Electron capture from N⁶⁺ (n = 3) into Al¹²⁺ (n = 5)

An electron in ℝ³ has H = −½Δ − 13/r_A − 7/r_B in atomic units, with A and B fixed R apart. In ξ = (r_A+r_B)/R and η = (r_B−r_A)/R, the level 5gδ of AlN¹⁹⁺ has axial angular momentum m = 2, no node in ξ and 2 nodes in η, and 6hδ has one more in η (the names are those of the united atom). How close do their energies E come for 6 ≤ R ≤ 9?

Bounds are rounded outwards (lower ones down, upper ones up). Percentages and the tables' bounds on the gap come from the printed numbers.

A's n = 5 parabolic state with n₁ = 0, n₂ = 2 has E ≈ −169/50 − 7/R − 105/(13R²), and B's n = 3 state with n₂ = 0 has E ≈ −49/18 − 13/R + 468/(49R³). To order 1/R these uncertified curves meet at 6/(148/225) = 9.12, and with all their terms at 7.11. Their combinations have 2 + 0 = 2 or 3 nodes in η.

With E = −2p²/R², 2r_Ar_B(H−E) is the sum of X = −∂(ξ²−1)∂ + 4/(ξ²−1) + p²(ξ²−1) − 20Rξ on ξ > 1 and Y = −∂(1−η²)∂ + 4/(1−η²) + p²(1−η²) − 6Rη on |η| < 1. Both levels use X's lowest eigenvalue α, with Y's third or fourth β. Those never coincide, so 5gδ and 6hδ can't cross. As α + β grows with p and vanishes at a level, the level is above a trial energy exactly when α + β > 0 there. On Laguerre and Legendre series, X and Y are diagonal plus a sum of squares. Dropping the squares beyond a cut gives exact floors under α and β, and zeroing the coefficients beyond it gives ceilings.
At R = 7.29 and p = 10.933, 5gδ has α ≤ −98.81 and β ≤ 98.76, so α + β ≤ −0.05, and 6hδ has α ≥ −98.82 and β ≥ 98.87, so α + β ≥ 0.05. In Y, 119.5(1−η²) − 43.74η crests at η = −0.18 with the value 123.5, 24.7 above 5gδ's β ≈ 98.8, so the electron has to tunnel from B to A.

At 7.29, cuts at N Laguerre and L Legendre terms give:
N | L | 5gδ | 6hδ | apart by at least | time
2 | 7 | [−8.71, −4.47] | [−7.82, −3.96] | overlap | 6 ms
2 | 9 | [−5.66, −4.49] | [−5.00, −4.29] | overlap | 7 ms
2 | 11 | [−4.85, −4.49] | [−4.54, −4.46] | overlap | 8 ms
2 | 13 | [−4.548, −4.497] | [−4.534, −4.491] | overlap | 8 ms
3 | 15 | [−4.50164, −4.50096] | [−4.49606, −4.49546] | 0.0049 | 9 ms
4 | 17 | [−4.50104, −4.50102] | [−4.49554, −4.49552] | 0.00548 | 10 ms

From 6 to 9 the two trade places. The last column has each one's probability (uncertified) of being on B's side of the crest in Y's potential.
R | 5gδ | 6hδ | gap ≤ | on B
6 | [−4.89, −4.88] | [−4.79, −4.78] | 0.11 | 0.95, 0.06
7.15 | [−4.535, −4.534] | [−4.523, −4.522] | 0.013 | 0.89, 0.11
7.25 | [−4.5099, −4.5098] | [−4.5037, −4.5036] | 0.0063 | 0.67, 0.33
7.29 | [−4.501029, −4.501028] | [−4.495527, −4.495526] | 0.00551 | 0.45, 0.55
7.35 | [−4.4891, −4.4890] | [−4.4824, −4.4823] | 0.0068 | 0.17, 0.83
7.4 | [−4.4799, −4.4798] | [−4.4710, −4.4709] | 0.0090 | 0.07, 0.93
9 | [−4.260, −4.259] | [−4.161, −4.160] | 0.10 | <0.01, >0.99

A table says nothing between its rows, but the product RE falls as R grows, by the virial theorem. So on a stretch [x, y] the gap is at least (y × 6hδ's floor at y − x × 5gδ's ceiling at x)/y. For instance,
on [8.79, 9], (8.79×4.283 − 9×4.161)/9 ≥ 0.0220;
on [8.61, 8.79], (8.61×4.304 − 8.79×4.196)/8.79 ≥ 0.0198;
on [8.46, 8.61], (8.46×4.323 − 8.61×4.226)/8.61 ≥ 0.0216;
on [7.2916, 7.2965], (7.2916×4.5006 − 7.2965×4.4942)/7.2965 ≥ 0.00337;
on [7.2867, 7.2916], (7.2867×4.5017 − 7.2916×4.4952)/7.2916 ≥ 0.00347;
on [7.2818, 7.2867], (7.2818×4.5027 − 7.2867×4.4963)/7.2867 ≥ 0.00337;
on [6.08, 6.22], (6.08×4.857 − 6.22×4.727)/6.22 ≥ 0.0206;
on [6, 6.08], (6×4.887 − 6.08×4.764)/6.08 ≥ 0.0586.
77 stretches prove a gap of at least 0.00300, 148 stretches (1.9 s) prove 0.00500, and 296 stretches (4.0 s) prove 0.00540. So the least gap is in [0.00540, 0.00551], which fixes it to 2.0%; its top end is 0.20% of N⁶⁺'s n = 3 binding energy.

The slopes of the two series differ by 6/R² − 16.2/R³ − 28.7/R⁴ = 0.0609 at R = 7.29. With that, Landau–Zener theory (no bound) gives even odds of capture in one passage at the radial speed π(0.00551)²/(2 ln 2 × 0.0609) = 0.0011.